Spectral gap of a quantum graph with 13 vertices and 18 wires

The wires are AB, AD, BC, CH, DF, DG, EF, EH, FK, GI of length 1; AC, BD, GJ, IL of length 2; BE, CJ, HI, JM of length 4. The Hamiltonian is −d²/dx², with ψ continuous and outgoing slopes that add up to zero at each vertex, so λ₁ = 0. Bound the gap λ₂. How far does it rise when two vertices are merged?

Bounds are rounded outwards (lower ones down, upper ones up). Percentages and ratios come from the printed bounds.

Cutting FK, IL or JM disconnects the graph, so rearrangement compares it only with an interval of the same length 34 (Nicaise): λ₂ ≥ π²/1156 ≥ 0.00853.

From above, take ψ linear on each wire, with A = −2, B = −2, C = −2, D = −2, E = −2, F = −2, G = 0, H = −2, I = −1, J = 4, K = −2, L = −1, M = 11.

wire | ℓ | ∫ψ′² | ∫ψ | ∫ψ²
AB | 1 | 0 | −2 | 4
AC | 2 | 0 | −4 | 8
AD | 1 | 0 | −2 | 4
BC | 1 | 0 | −2 | 4
BD | 2 | 0 | −4 | 8
BE | 4 | 0 | −8 | 16
CH | 1 | 0 | −2 | 4
CJ | 4 | 9 | 4 | 16
DF | 1 | 0 | −2 | 4
DG | 1 | 4 | −1 | 4/3
EF | 1 | 0 | −2 | 4
EH | 1 | 0 | −2 | 4
FK | 1 | 0 | −2 | 4
GI | 1 | 1 | −1/2 | 1/3
GJ | 2 | 8 | 4 | 32/3
HI | 4 | 1/4 | −6 | 28/3
IL | 2 | 0 | −2 | 2
JM | 4 | 49/4 | 30 | 724/3
all | 34 | 69/2 | −7/2 | 345

With its mean removed, λ₂ ≤ (69/2)/(345 − (−7/2)²/34) = 4692/46871 ≤ 0.1002.

On all such functions, ∫ψ′² − 0.093∫ψ² has the diagonal (2.376, 2.502, 2.502, 3.345, 2.064, 2.907, 2.376, 2.064, 1.533, 0.69, 0.969, 0.438, 0.126) and the off-diagonals −1.0155 for ℓ = 1, −0.531 for ℓ = 2 and −0.312 for ℓ = 4. Of its pivots 2.38, 2.07, 1.64, 2.06, 1.97, 1.76, 1.69, −0.127, 4.61, 1.32, 0.813, 0.257, 0.0065, one is negative, so these functions' gap exceeds 0.093. The rest of a general ψ vanishes at the vertices, adds its energy without a cross term, and costs at least π²/16. By Cauchy–Schwarz, 1/λ₂ ≤ 1/0.093 + 16/π², so λ₂ ≥ 0.08081. Dividing the wires into equal elements, the same two arguments give:

length | nodes | lower | upper | width/upper | time
1 | 29 | 0.08603 | 0.08679 | 0.88% | 2 ms
1/2 | 63 | 0.08613 | 0.08633 | 0.23% | 5 ms
1/4 | 131 | 0.086160 | 0.086208 | 0.056% | 10 ms
1/8 | 267 | 0.086166 | 0.086179 | 0.015% | 60 ms

On a wire of length ℓ, a solution of energy k² is fixed by its end values, which allows an exact count. The number of levels below k² is Σ⌊kℓ/π⌋ plus the number of negative Gaussian pivots of the vertex matrix with diagonal Σ cot kℓ and off-diagonals −1/sin kℓ.

Here every kℓ is below π, so only the pivots count.

k | pivots, A to M | count
0.29354 | 8.12, 7.07, 5.61, 7.11, 6.70, 6.03, 5.81, −0.299, 20.9, 4.71, 2.79, 0.900, 3.9×10⁻⁵ | 1
0.29355 | 8.12, 7.07, 5.61, 7.11, 6.70, 6.03, 5.81, −0.299, 20.9, 4.71, 2.79, 0.900, −3.4×10⁻⁵ | 2

The count alone gives 0.0861657 ≤ λ₂ ≤ 0.0861717, and its lower bound is 10 times the first one. The elements' best lower bound is sharper, so in all 0.086166 ≤ λ₂ ≤ 0.0861717.

Merging is one constraint, so the new gap lies between λ₂ and λ₃. The same count gives λ₃ ≤ 0.1846, and is repeated for eight of the 78 pairs, starting where the trial ψ differs most.

merged | trial ψ at its vertices | new λ₂ ≥ | new λ₂ ≤ | change of midpoint
A with M | −2, 11 | 0.18362 | 0.18363 | +113%
J with M | 4, 11 | 0.11385 | 0.11386 | +32%
G with J | 0, 4 | 0.12045 | 0.12046 | +40%
B with I | −2, −1 | 0.087231 | 0.087232 | +1.2%
G with L | 0, −1 | 0.086727 | 0.086728 | +0.65%
A with K | −2, −2 | 0.086333 | 0.086335 | +0.19%
C with K | −2, −2 | 0.086722 | 0.086723 | +0.64%
I with L | −1, −1 | 0.086202 | 0.086203 | +0.04%

Among these, the largest rise is 113%, for A with M.